The fourth electron miniband of a GaAs/AlGaAs superlattice with six layers in 27.7 nm

At zero in-plane momentum, an electron's envelope u(z) has H = −(d/dz) p (d/dz) + V, with p = (38.1/m) meV nm² for a relative mass m. These model layers repeat without end:

layer | material | d (nm) | V (meV) | m
1 | Al0.3Ga0.7As | 2.5 | 250 | 0.092
2 | GaAs | 7 | 0 | 0.067
3 | Al0.3Ga0.7As | 1.2 | 250 | 0.092
4 | GaAs | 7 | 0 | 0.067
5 | Al0.3Ga0.7As | 2 | 250 | 0.092
6 | GaAs | 8 | 0 | 0.067

Enclose miniband 4 for all Bloch vectors, in meV.

All bounds are rounded outwards (lower ones down, upper ones up). Widths, gaps and percentages come from the printed bounds.

A free (Neumann) cut lets u jump, so it can only lower the levels. A hard (Dirichlet) one forces u = 0, and can only raise them. Neither leaves any dependence on the Bloch vector. Cutting all six interfaces leaves boxes with levels V + p(jπ/d)², from j = 0 if free and j = 1 if hard. Here p ≈ 414.13, 568.657, 414.13, 568.657, 414.13, 568.657 and pπ²/d² ≈ 653.97, 114.54, 2838.4, 114.54, 1021.8, 87.694. Rounded outwards, the free levels start 0, 0, 0, 87, 114 and the hard ones 88, 115, 115, 351, 459.

Cutting through the middles of layers 1, 3 and 5 leaves three wells.

between layers | lowest free levels ≥ | lowest hard levels ≤
1 and 3 | 34.1, 155.8 | 68.2, 275.3
3 and 5 | 32.5, 152.8 | 70.9, 285.9
5 and 1 | 33.2, 136.5, 312.4 | 51.4, 207.3, 471.5

Sorted, these put miniband 4 in [136.5, 207.3] and miniband 5 above 152.8, which doesn't separate them.

Each level is certified by a count. A layer's solution with end values u and w gives ⟨H − E⟩ = a(u² + w²) − 2buw, where q = √(|E − V|/p), a = pq cot qd and b = pq/sin qd (hyperbolic if E < V). Adding these forms gives an exact Schur complement, a cyclic matrix in which neighbouring interfaces couple by −b (the last by +b if u is antiperiodic). So the levels below E number Σ ⌊qd/π⌋, over layers with E > V, plus that matrix's negative pivots (Wittrick–Williams).

By Floquet theory the bottom of miniband 4 is the fourth antiperiodic level. At E = 146, with p and q unrounded in the later columns:

layer | E − V | q | qd | a | b
1 | −104 | 0.5011 | 1.253 | 244.422 | 129.123
2 | 146 | 0.5067 | 3.547 | 671.546 | −730.752
3 | −104 | 0.5011 | 0.601 | 385.739 | 325.154
4 | 146 | 0.5067 | 3.547 | 671.546 | −730.752
5 | −104 | 0.5011 | 1.002 | 272.159 | 176.071
6 | 146 | 0.5067 | 4.054 | 223.065 | −364.393

From the interface before layer 1, the diagonal is 467.487, 915.968, 1057.285, 1057.285, 943.705, 495.224 and the corner entry −364.393. These rounded entries have pivots 467, 880, 451, 823, 295, 0.83, of the same signs as the exact ones, so the count is 3 + 0 = 3 and the bottom is above 146.

The top of miniband 4 is the fourth periodic level. At E = 161.4:

layer | E − V | q | qd | a | b
1 | −88.6 | 0.4625 | 1.156 | 233.64 | 133.78
2 | 161.4 | 0.5328 | 3.729 | 454.74 | −546.42
3 | −88.6 | 0.4625 | 0.555 | 379.84 | 328.01
4 | 161.4 | 0.5328 | 3.729 | 454.74 | −546.42
5 | −88.6 | 0.4625 | 0.925 | 263.02 | 180.24
6 | 161.4 | 0.5328 | 4.262 | 146.48 | −336.51

From the interface before layer 1, the diagonal is 380.12, 688.38, 834.58, 834.58, 717.76, 409.50 and the corner entry 336.51. These rounded entries have pivots 380, 641, 369, 543, 168, −0.90, of the same signs as the exact ones, so the count is 3 + 1 = 4 and the top is below 161.4.

Bisecting on the same count gives the levels for each choice of cut:

cut at | bottom ≥ | top ≤ | excess over the last row's width | time
every interface | 87 | 351 | 1630% | –
every barrier | 136.5 | 207.3 | 364% | 0.5 s
middle of layer 1 only | 144.5 | 165.3 | 36% | 83 ms on average
middle of layer 2 only | 67 | 173 | 595% | –
middle of layer 3 only | 145.95 | 161.88 | 4.4% | –
middle of layer 4 only | 67 | 169 | 568% | –
middle of layer 5 only | 143.8 | 170.9 | 78% | –
middle of layer 6 only | 65.0 | 161.9 | 535% | –
no cut | 146.05 | 161.31 | – | 76 ms

The free cut in layer 5 loses about 2.3 at the bottom. Adding γu² just after it and subtracting γu² just before it changes nothing in the uncut crystal, but makes the bound 145.47 at γ = 28, 146.05 at γ = 55 and 143.01 at γ = 110 meV nm. These γ are chosen from the uncut crystal's edge state, as about half, once and twice its p(du/dz)/u ≈ 55.2 there.

With no cut, the bottom is also at most 146.06 and the top at least 161.30, so the width lies in [15.24, 15.26]. Miniband 3 ends in [64.90, 64.91], so the gap below lies in [81.14, 81.16]. Miniband 5 starts in [173.24, 173.25], so the gap above lies in [11.93, 11.95].